Onsager's lower bound for Nd⁶⁺

Nd⁶⁺ (xenon-like neodymium) has 54 electrons and a fixed nucleus, with H = Σᵢ(−½∇ᵢ² − 60/rᵢ) + W (continuum, nonrelativistic, atomic units), where W sums 1/rᵢⱼ over 1431 pairs. Bound its lowest energy E by replacing W with a one-electron potential.

Bounds are rounded outwards (lower ones down, upper ones up). Gaps and percentages come from the printed numbers.

The Hartree–Fock determinant [Kr] 4d¹⁰ 4f 5s² 5p⁵ ³G gives E ≤ −9275. Its repulsion, 3254, is a spherical Hartree energy of 3463 less X = 209 for exchange and self-interaction. Dropping W leaves hydrogenic shells with 2, 8, 18 and 26 electrons, so E ≥ −60²(2/2 + 8/8 + 18/18 + 26/32) = −13725.

Smear each electron into a unit cloud ∝ exp(−|x − xᵢ|²/s²). By Newton's theorem two clouds repel by at most 1/rᵢⱼ, and the 54 clouds minus any screening charge σ have positive Coulomb energy, a square that we drop. If σ is a sum of Gaussians with charges q and radii a,

W ≥ Σᵢu(rᵢ) − D,  u(r) = Σq erf(r/√(a² + s²))/r − 1/(√(2π)s),  D = ΣΣqq′/√(π(a² + a′²)).

The electrons are now independent, so E is at least the sum of the 54 lowest levels of −½∇² − 60/r + u, less D. One Gaussian, with q = 41.8, a = 0.23 and s = 0.072, makes u = 41.8 erf(r/√0.058084)/r − 1/(0.072√(2π)) and D = 41.8²/(0.23√(2π)) ≤ 3030.65. Sturm counts bound the levels from below, per electron: 1s² −1610.77, 2s² −272.07, 2p⁶ −268.73, 3s² −61.05, 3p⁶ −56.46, 3d¹⁰ −45.97, 4s² −26.10, 4p⁶ −24.27, 4d¹⁰ −20.68, 5s² −16.68, 4f⁶ −16.09, so E ≥ −6833.14 − 3030.65 ≥ −9864.

Mean radii run from 0.025 to 1.5, so let each electron take, at each r, the allowed s that makes u largest. Each row refits the parameters (the first four rows start from the later ones), and its gap is measured from −9275.

Gaussians in σ | total charge | allowed widths | E ≥ | gap | gap/X | seconds
1 | 41.8 | 0.072 | −9864 | 589 | 2.82 | 0.5
4 | 54.2 | 0.061 | −9686 | 411 | 1.97 | 0.6
5 | 53.8 | 0.038, 0.13 | −9550 | 275 | 1.32 | 0.8
5 | 54 | 0.03, 0.07, 0.2 | −9510 | 235 | 1.12 | 1
1 | 41.6 | all | −9738 | 463 | 2.22 | 0.4
2 | 49.9 | all | −9508 | 233 | 1.11 | 0.6
3 | 52.6 | all | −9479 | 204 | 0.976 | 2
4 | 52.9 | all | −9476 | 201 | 0.962 | 3
5 | 54.1 | all | −9475 | 200 | 0.957 | 3

Of the first row's gap, more Gaussians alone remove 30%, free widths alone 21%, and both 66%.

With the single width 0.061, (q, a) = (6.2, 0.076), (17.2, 0.18), (19.4, 0.5), (11.4, 1.2) gives D ≤ 3234.34 and, per electron, the lower bounds 1s² −1581.28, 2s² −258.45, 2p⁶ −251.30, 3s² −61.28, 3p⁶ −56.38, 3d¹⁰ −45.24, 4s² −19.13, 4p⁶ −17.17, 4d¹⁰ −13.33, 5s² −9.94, 5p⁶ −9.34, so E ≥ −6451.00 − 3234.34 ≥ −9686.

The last row's (q, a) = (1.6, 0.024), (5.9, 0.069), (16.7, 0.19), (23.5, 0.55), (6.4, 1.3) gives D ≤ 3469.77 (the unrounded sum of self-energies near 42.6, 201, 586, 401, 12.6 and cross terms near 146, 157, 77.1, 8.89, 550, 282, 32.7, 761, 91.8, 120). At a few radii, with one term for each Gaussian and the smeared electron's self-energy last, adding the terms as rounded:

r | best s | u(r) | screened charge 60 − ru
0.01 | 0.017 | 59 + 93 + 99 + 48 + 6 − 23 = 282 | 57.2
0.03 | 0.021 | 44 + 87 + 98 + 48 + 6 − 19 = 264 | 52.1
0.1 | 0.043 | 15.9 + 54.2 + 88.9 + 47.5 + 5.5 − 9.3 = 202.7 | 39.7
0.3 | 0.10 | 5.3 + 19.7 + 53.0 + 43.2 + 5.4 − 4.0 = 122.6 | 23.2
1 | 0.33 | 1.60 + 5.90 + 16.70 + 22.85 + 4.53 − 1.21 = 50.37 | 9.6
3 | 1.2 | 0.53 + 1.97 + 5.56 + 7.82 + 2.10 − 0.33 = 17.65 | 7.1

Its lowest levels, beside those of the bare nucleus:

subshell | electrons | −60²/2n² | level ≥ | running sum
1s | 2 | −1800 | −1532.48 | −3064.96
2s | 2 | −450 | −245.77 | −3556.50
2p | 6 | −450 | −234.30 | −4962.30
3s | 2 | −200 | −56.40 | −5075.10
3p | 6 | −200 | −51.19 | −5382.24
3d | 10 | −200 | −41.22 | −5794.44
4s | 2 | −113 | −13.84 | −5822.12
4p | 6 | −113 | −11.80 | −5892.92
4d | 10 | −113 | −8.12 | −5974.12
5s | 2 | −72.0 | −4.30 | −5982.72
5p | 6 | −72.0 | −3.65 | −6004.62

So E ≥ −6004.62 − 3469.77 ≥ −9475, and the gap of 200 is 2.2% of the upper bound's size and 6.1% of the repulsion. Compared with the determinant, the lowest filling has 1 more in 5p, with 1 fewer in 4f. Deleting each Gaussian in turn, without refitting, costs 47, 295, 906, 534 and 16.

Evaluating each step in the determinant splits the gap (uncertified):

source | first row | last row
smearing | 239 | 86
square: clouds about their spherical mean | 170 | 110
square: that mean minus σ | 153 | 2
the rest: orbital relaxation, mesh and rounding | 27 | 2

The hole energy, u minus the potential of σ, stands in for exchange. Per electron:

orbital | ⟨r⟩ | s there | exchange | hole energy | ratio
1s | 0.025 | 0.020 | −20.8 | −31.7 | 1.5
2s | 0.11 | 0.046 | −8.36 | −14.6 | 1.7
2p | 0.092 | 0.040 | −8.27 | −16.2 | 2.0
3s | 0.28 | 0.094 | −3.99 | −7.26 | 1.8
3p | 0.27 | 0.091 | −3.84 | −7.58 | 2.0
3d | 0.24 | 0.082 | −3.63 | −7.91 | 2.2
4s | 0.63 | 0.20 | −1.90 | −3.52 | 1.9
4p | 0.65 | 0.21 | −1.74 | −3.47 | 2.0
4d | 0.69 | 0.22 | −1.40 | −3.26 | 2.3
4f | 0.80 | 0.25 | −1.11 | −2.69 | 2.4
5s | 1.4 | 0.51 | −0.645 | −1.39 | 2.2
5p | 1.5 | 0.55 | −0.544 | −1.29 | 2.4

Summed over the determinant's electrons, hole energies overshoot exchange by 22, 60, 72, 34 and 5.2 in shells n = 1, 2, 3, 4 and 5. The gap is 55 times the 5p orbital's binding energy, 3.61, far too coarse for ionization energies.